First hole band in a continuum model of twisted bilayer MoS₂ at 1.5°

Take a moiré period of 12.1 nm and a mass of 0.55 mₑ, rounded so that a wave p = (h, j), in reciprocal vectors 60° apart, costs 25|p|² = 25(h² + hj + j²) meV. Summing over g = (1, 0), (−1, 1), (0, −1), and with illustrative couplings, one valley's holes see −30 Σ cos(g·r + 145°) in layer 1 and −30 Σ cos(g·r − 145°) in layer 2. Tunnelling out of layer 2 multiplies by −18 Σ exp(iq·r), over q = (−1/3, −1/3), (2/3, −1/3), (−1/3, 2/3). Bloch vector k has p = k + G + K in layer 1 and k + G − K in layer 2, with K = (1/3, 1/3). G is any reciprocal vector. With bands E₁(k) ≤ E₂(k) ≤ …, bound the first one's width W and the gap Δ = min E₂ − max E₁, and test whether the band is topological.

Bounds not marked as approximate are rounded outwards (lower ones down, upper ones up), scaled squared distances up and margins down. Percentages and bounds on W and Δ come from the printed numbers.

The potential is at least −81.6 and the tunnelling at most 54 in norm, so H ≥ 25|p|² − 135.6. Using that on the waves beyond a cutoff, in the Schur complement, gives a lower matrix to set against Ritz's. At Γ and ±K, combine each wave with its turns by 120°, which takes (1, 0) to (−1, 1), and by 240°, weighted by 1, ωᵐ and ω²ᵐ, with ω = exp(2πi/3). H conserves this rotation index m, and the waves with |p|² ≤ 1/3 give these small matrices:

k | m | layer: diagonal entry | size of coupling | lowest level ≤ | with more waves
Γ | 0 | 1: 25/3 − 30 cos 145° ≈ 32.91; 2: 25/3 − 30 cos 145° ≈ 32.91 | 36 | −3.09 | [−14.76, −14.75]
Γ | 1 | 1: 25/3 − 30 cos 265° ≈ 10.95; 2: 25/3 − 30 cos 265° ≈ 10.95 | 18 | −7.05 | [−23.83, −23.82]
Γ | 2 | 1: 25/3 − 30 cos 25° ≈ −18.856; 2: 25/3 − 30 cos 25° ≈ −18.856 | 18 | −36.85 | [−45.57, −45.56]
K | 0 | 1: 25/3 − 30 cos 145° ≈ 32.91; 2: 0 | 18√3 | −18.79 | [−43.79, −43.78]
K | 1 | 1: 25/3 − 30 cos 25° ≈ −18.856 | – | −18.85 | [−43.25, −43.24]
K | 2 | 1: 25/3 − 30 cos 265° ≈ 10.95 | – | 10.95 | [−19.95, −19.94]

Inversion with the layers swapped gives −K the levels of K, with the same m. In the whole zone |k| ≤ 1/√3, and one lower matrix serves for all levels below −39 if the omitted waves lie higher:

waves | omitted waves at least | upper − lower for E₁ and E₂ at the corners
24 | 25(√(13/3) − 1/√3)² − 135.6 ≈ −79 | no bound
42 | 25(√(19/3) − 1/√3)² − 135.6 ≈ −42 | no bound
72 | 25(√(31/3) − 1/√3)² − 135.6 ≈ 38 | up to about 0.071
108 | 25(√(49/3) − 1/√3)² − 135.6 ≈ 164 | up to about 0.00065

The symmetry k → −k, the rotations and a mirror with complex conjugation leave 1/12 of the zone, a triangle with corners Γ = (0, 0), M = (1/2, 0) and K = (1/3, 1/3). Cut it into cells, and let μ ≤ E₁ be the lower matrix's least eigenvalue. For any point c, μ − 25|k − c|² is concave in k, so its least value at the corners bounds the whole cell. With rounded entries, four triangles give E₁ ≥ −45.78:

corners | μ there | c | 25 × squared distance to c | least difference
Γ, (1/4, 0), (1/12, 1/12) | −45.57, −45.12, −45.41 | (0.09, 0) | 0.21, 0.64, 0.17 | −45.78
(1/12, 1/12), (1/4, 0), (1/6, 1/6) | −45.41, −45.12, −44.97 | (0.12, 0.06) | 0.03, 0.32, 0.47 | −45.44
(1/6, 1/6), M, K | −44.97, −44.32, −43.79 | (0.28, 0.12) | 0.25, 0.91, 1.50 | −45.29
(1/4, 0), M, (1/6, 1/6) | −45.12, −44.32, −44.97 | (0.28, 0.06) | 0.16, 0.97, 0.31 | −45.29

From above, freeze each cell's lowest state at its centre. Its energy is convex in k, so the corners prove E₁ ≤ −43.01, as the worst cell keeps the better bound that the same test gave on a larger cell, from which it was cut:

corners | frozen state's energy there | bound kept from a larger cell
Γ, (1/4, 0), (1/6, 1/6) | −45.02, −44.94, −44.66 | –
(1/6, 1/6), (1/3, 1/12), K | −44.59, −44.41, −42.89 | −43.01 on (1/6, 1/6), M, K
(1/4, 0), M, (1/6, 1/6) | −44.91, −43.39, −44.64 | –
(1/3, 1/12), M, K | −44.28, −43.97, −43.06 | –

E₂ is bounded from below like E₁, after adding to the lower matrix a large multiple of the projector on the centre's lowest state, which has rank one. Conversely, E₁ ≤ −45.56225 at Γ, E₁ ≥ −43.78516 at K and E₂ ≤ −43.24068 at K, so Δ ≤ 0.54448 and W ≥ 1.77709. The slack is the distance to that, as a share of it. Now bisect the worst cell repeatedly, each half keeping its parent's bound if that is better. Here the corner values and distances aren't rounded.

triangles, at most | min E₁ ≥ | max E₁ ≤ | min E₂ ≥ | W ≤ | slack | time
4 | −45.77 | −43.01 | −43.52 | 2.76 | 55% | 0.3 s
16 | −45.563 | −43.726 | −43.263 | 1.837 | 3.4% | 1.2 s
64 | −45.56236 | −43.78478 | −43.24098 | 1.77758 | 0.028% | 3.4 s

So 1.77709 ≤ W ≤ 1.77758 and 0.54380 ≤ Δ ≤ 0.54448 meV. The band is isolated, with Δ/W ≥ 0.30, and has m = 2, 0 and 0 at Γ, K and −K. Up to sign, their sum is the Chern number modulo 3, so it isn't zero.

As the bias (half of which is added to layer 1, and half taken from the last layer) varies from its 0 meV, these are the lowest state's m and the least margin by which it lies below the next:

bias | Γ | K | −K
0 | 2, by 5.2 | 0, by 0.53 | 0, by 0.53
5 | 2, by 6.9 | 0, by 4.9 | 1, by 3.8
15 | 2, by 14 | 0, by 13 | 1, by 12
40 | 2, by 29 | 0, by 32 | 1, by 27
80 | 2, by 32 | 0, by 34 | 1, by 33

So bands 1 and 2 touch at −K between 0 and 5.